A rational local energy for a sum of exponentials

(a) A particle in three dimensions has H = −∇² + V with V = −20e^(−2r) − 6e^(−3r) (ħ²/2m = 1). E₀ is its lowest energy. Bound E₀ by Barta's inequality, with a polynomial factor in the positive function, and by a trial state.
(b) As in (a), with V = −20e^(−2r) − 16e^(−3r).

Bounds are rounded outwards (lower ones down, upper ones up). Gaps and percentages come from the rounded numbers as printed.

(a) The ground state has no node, so work among s states. On u = rψ, with u(0) = 0, H acts as −u″ + Vu. Put z = 1 − e^(−r) ∈ (0, 1), so that z′ = 1 − z and V = −26 + 58z − 38z² + 6z³.

If u > 0 and U = Hu/u, the energy of any gu is ∫u²(g′² + Ug²), so E₀ ≥ inf U.

Take u = φ = z e^(−2r). Then
  u′/φ = 1/z − 3
  u″/φ = 9 − 5/z
  U = 5/z − 35 + 58z − 38z² + 6z³
  z(U + 253/48) = 5 − 1427z/48 + 58z² − 38z³ + 6z⁴ = (z − 5/12)²[(1 − z)(27 − 6z) + 9/5] + 79z²/120 ≥ 0
so E₀ ≥ −253/48 > −5.2709.

Take u = (1 + 2z)φ with φ = z e^(−2r). Then
  u′/φ = 1/z + 1 − 8z
  u″/φ = −1/z − 19 + 32z
  U = (1/z − 7 − 26z + 78z² − 70z³ + 12z⁴)/(1 + 2z)
  z(1 + 2z)(U + 4) = 1 − 3z − 18z² + 78z³ − 70z⁴ + 12z⁵ = (1 − z)[z(z − 1/3)²(50 − 12z) + (44/3)(z − 17/66)² + 8/297] ≥ 0
so E₀ ≥ −4.

Take u = (1 + 9z/5 − 13z²/5)φ with φ = z e^(−13r/10). It is positive, as 1 + 9z/5 − 13z²/5 = (1 − z)(4/5 + 13z/5) + 1/5. Then
  u′/φ = 1/z + 13/10 − 687z/50 + 559z²/50
  u″/φ = −3047/100 + 39441z/500 − 24037z²/500
  U = (447/100 − 33841z/500 + 91037z²/500 − 1066z³/5 + 548z⁴/5 − 78z⁵/5)/(1 + 9z/5 − 13z²/5)
  (5 + 9z − 13z²)(U + 86/25) = 791/20 − 6149z/20 + 17313z²/20 − 1066z³ + 548z⁴ − 78z⁵ = (z − 3/8)²[(z − 3/4)²(233/2 − 78z) + 256(z − 11/12)² + 697/2880 + 5z/96] + (1037/20480 − 511z/10240) ≥ 0
so E₀ ≥ −86/25 = −3.44.

Upper bound. The mean energy of any trial state is at least E₀. The state u = z e^(−ar) has ⟨zⁿ⁺¹⟩/⟨zⁿ⟩ = (n + 3)/(2a + n + 3), and kinetic energy a(a + 1). So ⟨H⟩ = a(a + 1) − 26 + 174/(2a + 3) − 228/((a + 2)(2a + 3)) + 180/((a + 2)(2a + 3)(2a + 5)), which has a minimum near a = 1.46, and a = 3/2 gives E₀ ≤ 15/4 − 26 + 29 − 76/7 + 15/14 = −85/28 < −3.0357.

A more flexible state does better. Take u = (1 + 17z/6)φ with φ = z e^(−13r/6), so that u′/φ = 1/z + 5/2 − 425z/36. Averaging over the normalized φ², ⟨zⁿ⁺¹⟩/⟨zⁿ⟩ = 3(n + 3)/(3n + 22), so ⟨1/z²⟩ = 152/9, ⟨1/z⟩ = 19/6, ⟨z⟩ = 9/22, ⟨z²⟩ = 54/275, ⟨z³⟩ = 81/770, ⟨z⁴⟩ = 729/11935 and ⟨z⁵⟩ = 2187/57970. Then
  norm = ⟨1 + 17z/3 + 289z²/36⟩ = 1 + 51/22 + 867/550 = 1346/275
  kinetic = ⟨1/z² + 5/z − 625/36 − 2125z/36 + 180625z²/1296⟩ = 152/9 + 95/6 − 625/36 − 2125/88 + 7225/264 = 3679/198
  potential = ⟨−26 − 268z/3 + 1475z²/18 + 4613z³/18 − 4879z⁴/18 + 289z⁵/6⟩ = −26 − 402/11 + 177/11 + 5931/220 − 56457/3410 + 12393/6820 = −11674/341
and E₀ ≤ (3679/198 − 11674/341)/(1346/275) < −3.1982.

So −3.4400 ≤ E₀ ≤ −3.1982, a gap of 7.6% of the binding energy. Numerically (uncertified) E₀ ≈ −3.19965. On the same scale the lower bounds −5.2709, −4.0000 and −3.4400 miss it by 65%, 25% and 7.5%, and the upper bounds −3.0357 and −3.1982 by 5.1% and 0.045%.

(b) Put z = 1 − e^(−r) ∈ (0, 1), so that z′ = 1 − z and V = −36 + 88z − 68z² + 16z³.

Take u = φ = z e^(−2r). Then
  u′/φ = 1/z − 3
  u″/φ = 9 − 5/z
  U = 5/z − 45 + 88z − 68z² + 16z³
  z(U + 8) = 5 − 37z + 88z² − 68z³ + 16z⁴ = (z − 1/3)²[(1 − z)(124/3 − 16z) + 8/3] + 4(z − 1/6)² + z/27 ≥ 0
so E₀ ≥ −8.

Take u = (1 + 5z/2)φ with φ = z e^(−5r/2). Then
  u′/φ = 1/z + 3/2 − 45z/4
  u″/φ = −1/z − 111/4 + 405z/8
  U = (1/z − 33/4 − 421z/8 + 152z² − 154z³ + 40z⁴)/(1 + 5z/2)
  z(2 + 5z)(U + 32/5) = 2 − 37z/10 − 293z²/4 + 304z³ − 308z⁴ + 80z⁵ = (z − 1/4)²[(1 − z)[z(188 − 80z) + 23] + 933/1040] + (2187/1040)(z − 53/108)² ≥ 0
so E₀ ≥ −32/5 = −6.4.

Take u = (1 + 5z/2 − 3z²)φ with φ = z e^(−2r). It is positive, as 1 + 5z/2 − 3z² = 3z(1 − z) + (1 − z/2). Then
  u′/φ = 1/z + 2 − 19z + 15z²
  u″/φ = −44 + 121z − 75z²
  U = (8 − 123z + 335z² − 418z³ + 244z⁴ − 48z⁵)/(1 + 5z/2 − 3z²)
  (2 + 5z − 6z²)(U + 91/16) = 219/8 − 3481z/16 + 5087z²/8 − 836z³ + 488z⁴ − 96z⁵ = (z − 3/8)²[(z − 3/4)²(12895/82 − 96z) + (9409/82)(z − 373/388)²] + 3/128 + 13z/128 ≥ 0
so E₀ ≥ −91/16 > −5.688.

Upper bound, from the last function. Averaging over the normalized φ², ⟨zⁿ⁺¹⟩/⟨zⁿ⟩ = (n + 3)/(n + 7), so ⟨1/z²⟩ = 15, ⟨1/z⟩ = 3, ⟨z⟩ = 3/7, ⟨z²⟩ = 3/14, ⟨z³⟩ = 5/42, ⟨z⁴⟩ = 1/14, ⟨z⁵⟩ = 1/22, ⟨z⁶⟩ = 1/33 and ⟨z⁷⟩ = 3/143. Then
  norm = ⟨1 + 5z + z²/4 − 15z³ + 9z⁴⟩ = 1 + 15/7 + 3/56 − 25/14 + 9/14 = 115/56
  kinetic = ⟨1/z² + 4/z − 34 − 46z + 421z² − 570z³ + 225z⁴⟩ = 15 + 12 − 34 − 138/7 + 1263/14 − 475/7 + 225/14 = 82/7
  potential = ⟨−36 − 92z + 363z² + 238z³ − 1581z⁴ + 1816z⁵ − 852z⁶ + 144z⁷⟩ = −36 − 276/7 + 1089/14 + 85/3 − 1581/14 + 908/11 − 284/11 + 432/143 = −67537/3003
and E₀ ≤ (82/7 − 67537/3003)/(115/56) < −5.247.

So −5.688 ≤ E₀ ≤ −5.247, a gap of 8.4% of the binding energy. Numerically (uncertified) E₀ ≈ −5.2595. On the same scale the lower bounds −8.000, −6.400 and −5.688 miss it by 52%, 22% and 8.1%, and the upper by 0.24%.